A moment hierarchy for Fe₇Mn as a ring of 8

Sites 1…7 are Fe³⁺ (s = 5/2); site 8 is Mn²⁺ (s = 5/2). H = Σ J Sᵢ·Sⱼ over 8 bonds (model values, cm⁻¹):
J = 20 on 1–2, 2–3, 3–4, 4–5, 5–6, 6–7
J = 10 on 1–8, 7–8
It has 1,679,616 states and 2 site symmetries. Enclose its ground-state energy E₀.

Bounds are rounded outwards (lower ones down, upper ones up). Gaps and percentages come from the printed bounds.

Luttinger–Tisza. As a matrix, J + diag(μ) ⪰ 0 for μ = 30 on {1,7}, 40 on {2…6} and 20 on {8}. Then H + ½Σ μSᵢ² is a sum of squares, and E₀ ≥ −½Σ μ s(s+1) = −½(2×30×8.75 + 5×40×8.75 + 20×8.75) ≥ −1225.0. With s² instead, unentangled states have ⟨H⟩ ≥ −875.0.

Or split H into solvable pieces and their symmetry images, and add up the minima. S(A) sums the spins on the sites A:
  20 S₂·S(1,3) ≥ −20×(5/2)×(5 + 1) = −300; likewise S₆·S(5,7)
  20 S₄·S(3,5) ≥ −20×(5/2)×(5 + 1) = −300
  10 S₈·S(1,7) ≥ −10×(5/2)×(5 + 1) = −150
So E₀ ≥ −2×300 − 300 − 150 = −1050. Luttinger–Tisza's optimum would make 20 S₂·S(1,3) ≈ −350, below its minimum.

From above, couple spins of sizes a and b to c (a ⊗ b → c), step by step. In a coupled state Sᵢ acts as gᵢS(A) (projection theorem), with g = 1 at first. Joining A to B adds the energy K times the product S(A)·S(B), where K = Σ J gᵢgⱼ over the bonds between them:
  Align S(1,3) to 5: g = 1/2.
  Align S(6,8) to 5: g = 1/2.
  S(6,8) with S₇, 5 ⊗ 5/2 → 5/2: product (8.75 − 30 − 8.75)/2 = −15, K = 20×(1/2) + 10×(1/2) = 15, energy −225; g scales by (30 − 15)/8.75 = 12/7 and −5/7.
  S₄ with S(6,7,8), 5/2 ⊗ 5/2 → 5: product (30 − 8.75 − 8.75)/2 = 6.25, K = 0, energy 0; g scales by 1/2 and 1/2.
  S(1,3) with S₂, 5 ⊗ 5/2 → 5/2: product (8.75 − 30 − 8.75)/2 = −15, K = 2×20×(1/2) = 20, energy −300; g scales by (30 − 15)/8.75 = 12/7 and −5/7.
  S(1,2,3) with S₅, 5/2 ⊗ 5/2 → 5: product (30 − 8.75 − 8.75)/2 = 6.25, K = 0, energy 0; g scales by 1/2 and 1/2.
  S(1,2,3,5) with S(4,6,7,8), 5 ⊗ 5 → 0: product (0 − 30 − 30)/2 = −30, K = 10×(3/7)×(3/7) + 2×20×(3/7)×(1/2) + 20×(1/2)×(1/2) = 755/49, energy −22650/49.
So E₀ ≤ −225 − 300 − 22650/49 = −48375/49, with S = 0.

Matrix-product states of spin 0 keeping 10, 30 and 100 multiplets (1 s) certify E₀ ≤ −1017.9, −1018.12 and −1018.12. From below, minimize ⟨H⟩ over moments that obey ⟨O†O⟩ ≥ 0 for O in a growing span of operators, and two commutator conditions that any ground state meets. Quadratics are Sᵢ·Sⱼ, Sᵢ×Sⱼ and the symmetric traceless tensors SᵢᵃSⱼᵇ (also with i = j). Gaps are relative to the best trial energy, −1018.12:
  the identity and the 8 spins, which is Luttinger–Tisza with the best μ (16 moments, <0.1 s): E₀ ≥ −1225.0, gap 20%
  + quadratics on the 8 bonds (94 moments, <0.1 s): E₀ ≥ −1025.7, gap 0.74%
  + quadratics on 16 pairs within distance 2 (193 moments, 0.1 s): E₀ ≥ −1023.5, gap 0.53%
  + quadratics on all 28 pairs (230 moments, 0.3 s): E₀ ≥ −1020.8, gap 0.26%
  + ⟨[H, Sᵢ·Sⱼ×Sₖ]⟩ = 0 (230 moments, 0.3 s): E₀ ≥ −1020.6, gap 0.24%
  + ⟨[O†, [H, O]]⟩ ≥ 0 (230 moments, 1 s): E₀ ≥ −1019.7, gap 0.16%
  + Sᵢ(Sⱼ·Sₖ) and Sᵢ·Sⱼ×Sₖ on connected sites (554 moments, 1 s): E₀ ≥ −1018.35, gap 0.023%
So −127.294 ≤ E₀/8 ≤ −127.265. Entanglement gains at least −875 + 1018.12 = 143.12 cm⁻¹, and the enclosure's width, 0.23, is 0.16% of that.

The quadratics gain 204.2 in reaching −1020.8. That bound falls to −1031.3 (5% of the gain lost) without Sᵢ·Sⱼ, falls to −1159.9 (68% of the gain lost) without Sᵢ×Sⱼ and barely changes without the tensors.

Uncertified mean ⟨Sᵢ·Sⱼ⟩ in the last relaxation (trial state in brackets), for 17 of the 28 pairs:
  distance 1: −7.44 (−7.44) on 2 pairs like 1–2, −7.13 (−7.13) on 2 pairs like 1–8, −7.20 (−7.20) on 2 pairs like 2–3, −7.25 (−7.25) on 2 pairs like 3–4
  distance 2: 5.85 (5.86) on 2 pairs like 1–3, 5.50 (5.51) on 1–7, 5.67 (5.68) on 2 pairs like 2–4
  distance 3: −5.54 (−5.55) on 2 pairs like 1–4
  distance 4: 5.24 (5.25) on 2 pairs like 1–5
The pieces' gap of 3.1% arises as the trial state's unrounded correlations give 20 S₂·S(1,3) ≈ −292.8 against −300, 20 S₄·S(3,5) ≈ −290 against −300 and 10 S₈·S(1,7) ≈ −142.6 against −150.

With ⟨H⟩ at most the trial energy, quadratics and commutators certify that in any ground state ⟨Sᵢ·Sⱼ⟩, averaged over the 2 pairs like 1–8, is in [−7.18, −7.04], below the unentangled limit −6.25. Likewise S(S+1) ≤ 0.5, so the total spin is 0. As no loop is frustrated, Lieb–Mattis agrees.